One qubit and two modes with tilted and quadrature coupling

With Pauli matrices X, Y, Z and untruncated oscillators a and b, in units of a's quantum,
H = 1.5Z + a†a + 1.5b†b + (0.4X + 0.2Z)(a + a†) + [0.8iYb† + h.c.].
Bound the ground energy E from below, by sums of squares and by constraints on the ground state's moments.

Bounds are rounded outwards (lower ones down, upper ones up). Gaps and percentages come from the printed numbers, unless stated otherwise.

H is real. A Ritz state with up to 8 quanta gives E ≤ −1.72957417, which is S ≈ 0.230 below the uncoupled level at −1.500. Dropping the squares A†A with A = 0.4X + 0.2Z + a and 1.5A†A with A = (8/15)iY + b leaves −47/75 + 1.5Z, so E ≥ −2.1267, a gap of 1.7 S.

Any other squares A†A may be dropped too, if what remains acts on the qubit alone. Letting A combine a, a†, b, b† and qubit operators of the same symmetry gives −1.7490, closing 95% of that gap. Further terms in A, the best pair first, with the runners-up in brackets:
Zb and Zb†: −1.7368, 98% closed (in their place, the pair with Za would reach about −1.7423 and that with Xa −1.7435).
Xa and Xa†: −1.7333, 99% closed (in their place, the pair with iYa would reach about −1.7333 and that with Xb −1.7334).
Za and Za†: −1.7313, 99.6% closed (in their place, the pair with iYa would reach about −1.7314 and that with Xb −1.7319).

Pruned and rounded, such a certificate is H = R + Σ Qᵢⱼvᵢ†vⱼ, with Q positive semidefinite and given by its lower triangle:
v = (X, iY, Z, a, a†, b, Zb, Zb†),
Q = [0.9; −0.75, 0.679; 0.025, 0, 0.046; 0.254, −0.13, 0.205, 0.973; 0.146, −0.13, −0.005, 0, 0.027; 0, 0, 0, 0, 0, 0.001; 0.544, −0.246, 0.005, 0.045, 0.072, 0, 1.402; −0.256, 0.246, −0.005, −0.072, −0.045, 0, 0, 0.097].
Expanding reproduces H's terms with oscillators, here up to adjoints:
Xa: 0.254 + 0.146 = 0.4
Za: 0.205 − 0.005 = 0.2
iYb: −0.544 − 0.256 = −0.8
a†a: 0.973 + 0.027 = 1
b†b: 0.001 + 1.402 + 0.097 = 1.5
b: 0.005 − 0.005 = 0
iYa: 0.13 − 0.13 = 0
Xb: −0.246 + 0.246 = 0
Zab: −0.072 + 0.072 = 0
Zb†a: 0.045 − 0.045 = 0
What remains is R = −1.749, so E ≥ −1.749. This short version closes 95% of the first gap.

Allowing every A that is linear in the oscillators is the same as minimizing ⟨H⟩ over moments of degree 2 with all ⟨A†A⟩ ≥ 0, and gives −1.73009. An eigenstate also has ⟨[H, O]⟩ = 0, which that optimum violates. Of the most violated cases, these four gain most, with shares from unrounded bounds:
[H, iYb] = 0.8 + 3Xb − 1.5iYb + 0.4(Xab + Xa†b) − 0.8(Zab + Za†b) has the mean −0.0047. Imposed alone, it closes 1.1% of what is left.
[H, Xb] = 0.8Z − 1.5Xb + 3iYb + 0.4i(Yab + Ya†b) − 1.6(Zb² − Zb†b) has the mean −0.0039. Imposed alone, it closes under 1% of what is left.
[H, Za] = −0.2 − 0.4iY − Za − 0.8i(Ya² + Ya†a) + 1.6(Xab − Xb†a) has the mean 8.2e-4. Imposed alone, it closes under 1% of what is left.
[H, iYa] = 0.2X − 0.4Z + 3Xa − iYa + 0.4(Xa² + Xa†a) − 0.8(Za² + Za†a) has the mean 0.0011. Imposed alone, it closes under 1% of what is left.
A ground state has ⟨O†[H, O]⟩ ≥ 0 as well, since O cannot lower its energy. The cases that limit the fourth moments are
O = a²: ⟨0.8Xa†²a + 0.4Za†²a + 2a†²a²⟩ ≤ 0.
O = ab: ⟨0.8iYa†b†a + 0.4Xa†b†b + 0.2Za†b†b + 2.5a†b†ab⟩ ≤ 0.
O = b²: ⟨1.6iYb†²b + 3b†²b²⟩ ≤ 0.

In the table O runs over the products whose commutator fits the degree, and ⟨Oᵢ†[H, Oⱼ]⟩ is a positive matrix.
constraints | moments | lower bound | gap/S | time
degree 2: squares | 32 | −1.73009 | 0.0022 | 8 ms
and [H, O] | 32 | −1.72986 | 0.0012 | 10 ms
and O†[H, O] | 32 | −1.72986 | 0.0012 | 20 ms
degree 4: squares alone | 145 | −1.73009 | 0.0022 | 40 ms
and O†[H, O] for O = a², ab, b² | 145 | −1.7295762 | 8.8e-6 | 40 ms
and [H, O] | 145 | −1.7295753 | 4.9e-6 | 50 ms
and O†[H, O] | 145 | −1.72957418* | 4.3e-8 | 80 ms
*Proved, but the solver was too inaccurate to tell whether these constraints give more.
Squares of degree 4 alone gain nothing, as their quartic terms cannot cancel. The solver's residuals are bounded with the ground state's ‖aᵏψ‖ ≤ 0.6ᵏ and ‖bᵏψ‖ ≤ (8/15)ᵏ, which follow from taking those powers for O. Maximizing ⟨H⟩ under the last row's constraints gives E ≤ −1.7295741 with no trial state.

With ⟨H⟩ held below the Ritz bound, the sixth row encloses these moments of the equal mixture of ground states:
moment | first row's optimum (uncertified) | proved
⟨Z⟩ | −0.915 | [−0.9162, −0.9161]
⟨Xa⟩ | −0.109 | [−0.1084, −0.1083]
⟨Za⟩ | −0.196 | [−0.1964, −0.1963]
⟨iYb⟩ | 0.195 | [0.1930, 0.1931]
⟨a²⟩ | 0.083 | [0.0825, 0.0826]
⟨a†a⟩ | 0.056 | [0.0557, 0.0558]
⟨b†b⟩ | 0.043 | [0.0420, 0.0421]